Casimir bounds for Mn₁₂ as a ring of 12

All 12 sites are Mn²⁺ (s = 5/2). H = Σ J Sᵢ·Sⱼ over 12 bonds (model values, cm⁻¹):
J = 4 on 1–2, 1–12, 2–3, 3–4, 4–5, 5–6, 6–7, 7–8, 8–9, 9–10, 10–11, 11–12
Bound E₀, the lowest of its 2.2×10⁹ energies, by splitting H into solvable pieces.

Bounds, including those in the coupled state's steps, are rounded outwards (lower ones down, upper ones up). Gaps, the slack and its shares come from the printed numbers.

If H is a sum of pieces, E₀ is at least the sum of their lowest eigenvalues. S(A) sums the spins on the sites A, so S(A)² = Σ s(s+1) + 2Σ Sᵢ·Sⱼ. Two such spins of sizes a and b, coupled to c (written a ⊗ b → c), have S(A)·S(B) = [c(c+1) − a(a+1) − b(b+1)]/2. Images are under the 24 symmetries generated by (2 12)(3 11)(4 10)(5 9)(6 8) and (1 2 3 4 5 6 7 8 9 10 11 12).

Minimizing each bond, E₀ ≥ −12×4×(5/2)×(5/2 + 1) = −420. That would need S₁·S(2,12) = −2×8.75 = −17.5, below its minimum −15.

A star is a site with some of its neighbours. A linear program shares the couplings among stars:
  2 S₁·S(2,12) ≥ −2×(5/2)×(5 + 1) = −30 [12 images]
Pairs in several pieces get their full J: 2×2 = 4 on 1–2 (and pairs equivalent by symmetry). So E₀ ≥ −12×30 = −360.

Any state's mean energy bounds E₀ from above. A collinear state with 2, 4, 6, 8, 10, 12 down satisfies every bond and gives −12×25 = −300. In a coupled state Sᵢ acts as gᵢS(A) (projection theorem), with g = 1 at first. Joining A to B adds the energy K times the product S(A)·S(B), where K = Σ J gᵢgⱼ over the bonds between them:
  Align S(1,11) to 5: g = 1/2.
  Align S(8,10) to 5: g = 1/2.
  S(8,10) with S₉, 5 ⊗ 5/2 → 5/2: product (8.75 − 30 − 8.75)/2 = −15, K = 2×4×(1/2) = 4, energy −60; g scales by (30 − 15)/8.75 = 12/7 and −5/7.
  S₆ with S(8,9,10), 5/2 ⊗ 5/2 → 5: product (30 − 8.75 − 8.75)/2 = 6.25, K = 0, energy 0; g scales by 1/2 and 1/2.
  S(6,8,9,10) with S₇, 5 ⊗ 5/2 → 5/2: product (8.75 − 30 − 8.75)/2 = −15, K = 4×(1/2) + 4×(3/7) = 26/7, energy −390/7; g scales by (30 − 15)/8.75 = 12/7 and −5/7.
  S(1,11) with S₁₂, 5 ⊗ 5/2 → 5/2: product (8.75 − 30 − 8.75)/2 = −15, K = 2×4×(1/2) = 4, energy −60; g scales by (30 − 15)/8.75 = 12/7 and −5/7.
  S(1,11,12) with S₃, 5/2 ⊗ 5/2 → 5: product (30 − 8.75 − 8.75)/2 = 6.25, K = 0, energy 0; g scales by 1/2 and 1/2.
  S₄ with S(6…10), 5/2 ⊗ 5/2 → 5: product (30 − 8.75 − 8.75)/2 = 6.25, K = 0, energy 0; g scales by 1/2 and 1/2.
  S(4,6…10) with S₅, 5 ⊗ 5/2 → 5/2: product (8.75 − 30 − 8.75)/2 = −15, K = 4×(1/2) + 4×(3/7) = 26/7, energy −390/7; g scales by (30 − 15)/8.75 = 12/7 and −5/7.
  S₂ with S(4…10), 5/2 ⊗ 5/2 → 5: product (30 − 8.75 − 8.75)/2 = 6.25, K = 0, energy 0; g scales by 1/2 and 1/2.
  S(1,3,11,12) with S(2,4…10), 5 ⊗ 5 → 0: product (0 − 30 − 30)/2 = −30, K = 2×4×(3/7)×(1/2) + 4×(1/2)×(1/2) + 4×(108/343)×(3/7) = 7813/2401, energy < −97.6218.
So E₀ ≤ −2×60 − 2×390/7 − 97.6218 < −329.05, with S = 0.

method | certified E₀ | relative gap to −346.71
12 bonds | ≥ −420.00 | 21%
+ 12 stars | ≥ −360.00 | 3.8%
+ mixtures of S(A)², S(B)², S(A)·S(B) on pairs, ≤ 6 connected sites, stars or bicliques (<0.1 s) | ≥ −360.00 | 3.8%
SDP, ⟨O†O⟩ ≥ 0 for O linear in the spins (6 moments, <0.1 s) | ≥ −420.01 | 21%
SDP, O quadratic (126 moments, 0.1 s) | ≥ −347.93 | 0.35%
collinear | ≤ −300.00 | 13%
coupled | ≤ −329.05 | 5.1%
matrix-product state (80 multiplets kept, S = 0, 1 s) | ≤ −346.71 | 0

Uncertified ⟨Sᵢ·Sⱼ⟩, averaged over images, in the matrix-product state (coupled state in brackets): −7.22 (−6.86) on 1–2. The last split's slack, −346.71 + 360 = 13.29, divides among its pieces by how far their means in that state (from unrounded correlations) exceed their minima:
piece | mean | minimum | share with images
2 S₁·S(2,12) | −28.893 | −30 | 100%